Ising model on the two-leg ladder: how to share the energy among clusters

The infinite two-leg ladder consists of the integer points (x, y) with y = 0 or 1, with metric R² = x² + y². Each site has a spin σ = ±1, and H = Σ J σᵢσⱼ − Σ h σᵢ, counting each pair once, with couplings labelled by symmetry class.

class | R² | example | pairs per site
1 | 1 | (0,0) to (1,0) | 1
1′ | 1 | (0,0) to (0,1) | 1/2
2 | 2 | (0,0) to (1,1) | 1

Bound the ground-state energy per site, E₀, for (J₁, J₁′, J₂, h) = (4, 2, 1, 5), (3, 1, 1, 7) and (12, 5, 6, 32).

With spatial averages M = ⟨σ⟩ and C = ⟨σᵢσⱼ⟩, the energy per site is E = J₁C₁ + (1/2)J₁′C₁′ + J₂C₂ − hM. If a cluster's energy ε averages to E over its symmetry images, then E₀ ≥ min ε. Equal shares divide each coefficient by the number of such terms in the cluster. Optimized shares, from a linear program, move weight between terms that are congruent under the lattice's symmetries. Consistent marginals also allow differences of congruent products that are not in H, which average to zero too. Every bound is checked exactly on all states. The clusters need not be nested, and a site's letter also stands for its value.

sites | cluster | terms in M, C₁, C₁′, C₂ | states up to symmetry
4 | a (0,0), b (1,0), c (0,1), d (1,1) | 4, 2, 2, 2 | 7
6 | a (0,0), b (1,0), c (2,0), d (0,1), e (1,1), f (2,1) | 6, 4, 3, 4 | 24
8 | a (−1,0), b (0,0), c (1,0), d (2,0), e (−1,1), f (0,1), g (1,1), k (2,1) | 8, 6, 4, 6 | 76
10 | a (−1,0), b (0,0), c (1,0), d (2,0), e (3,0), f (−1,1), g (0,1), k (1,1), l (2,1), m (3,1) | 10, 8, 5, 8 | 288
12 | a (−2,0), b (−1,0), c (0,0), d (1,0), e (2,0), f (3,0), g (−2,1), k (−1,1), l (0,1), m (1,1), o (2,1), p (3,1) | 12, 10, 6, 10 | 1072

The 4-site cluster can be checked by hand. The table below lists its states up to symmetry, with their sums of the terms in M, C₁, C₁′, C₂, and their energies.
For (4, 2, 1, 5), equal shares for (M, C₁, C₁′, C₂) are (−5/4, 2, 1/2, 1/2), which gives ε₁ ≥ −4.
For (3, 1, 1, 7), equal shares are (−7/4, 3/2, 1/4, 1/2), which gives ε₂ ≥ −7/2.
For (12, 5, 6, 32), equal shares are (−8, 6, 5/4, 3), which gives ε₃ ≥ −16.

abcd | sums of its terms | 4ε₁ | 4ε₂ | 4ε₃
++++ | 4, 2, 2, 2 | 4 | −10 | −46
+++− | 2, 0, 0, 0 | −10 | −14 | −64
++−− | 0, 2, −2, −2 | 8 | 6 | 14
+−+− | 0, −2, 2, −2 | −16 | −14 | −62
+−−+ | 0, −2, −2, 2 | −16 | −10 | −34
+−−− | −2, 0, 0, 0 | 10 | 14 | 64
−−−− | −4, 2, 2, 2 | 44 | 46 | 210

For (4, 2, 1, 5), take σ = −1 only where x + y ≡ 0 mod 2 (4-site cell). Its moments (M, C₁, C₁′, C₂) are (0, −1, −1, 1), so E₀ ≤ −4. The table gives a lowest state of each cluster under equal shares, and its lower bounds. Gaps, in brackets, are relative to the ordering energy (a uniformly random configuration’s energy minus this one’s), 4. Consistent marginals gain nothing over optimized shares on these clusters. An entry “same” repeats the bound to its left.

sites | lowest state | equal | optimized
4 | +−+− | −4 | same
6 | +−++−+ | −17/3 (42%) | −4
8 | ++−+−+−+ | −49/12 (2.1%) | −4
10 | +−+−++−+−+ | −5 (25%) | −4
12 | ++−+−+−+−+−+ | −25/6 (4.2%) | −4

So E₀ = −4. On 6 sites equal shares pick +−++−+, which, averaged over the cluster's symmetries, gives ⟨b⟩ = −1 but ⟨a⟩ = 1, although these are congruent.

For (3, 1, 1, 7), take σ = −1 only where x ≡ 0 mod 2 (4-site cell). Its moments are (0, −1, 1, −1), so E₀ ≤ −7/2. Gaps, in brackets, are relative to the ordering energy, 7/2. Consistent marginals gain nothing over optimized shares on these clusters.

sites | lowest state | equal | optimized
4 | +++− | −7/2 | same
6 | +−++−+ | −35/6 (67%) | −7/2
8 | ++−+++−+ | −13/3 (24%) | −7/2
10 | +−+−++−+−+ | −49/10 (40%) | −7/2
12 | ++−+−+++−+−+ | −127/30 (21%) | −7/2

So E₀ = −7/2.

For (12, 5, 6, 32), take σ = −1 only at (0,0), with period (2,0) (4-site cell). Its moments are (1/2, 0, 0, 0), so E₀ ≤ −16. Gaps, in brackets, are relative to the ordering energy, 16. Consistent marginals gain nothing over optimized shares on these clusters.

sites | lowest state | equal | optimized
4 | +++− | −16 | same
6 | +−++−+ | −157/6 (64%) | −16
8 | ++−+++−+ | −39/2 (22%) | −16
10 | +−+−++−+−+ | −219/10 (37%) | −16
12 | ++−+−+++−+−+ | −569/30 (19%) | −16

So E₀ = −16.

The linear programs for the two largest clusters took 0.2 s on 10 sites and 1 s on 12 sites.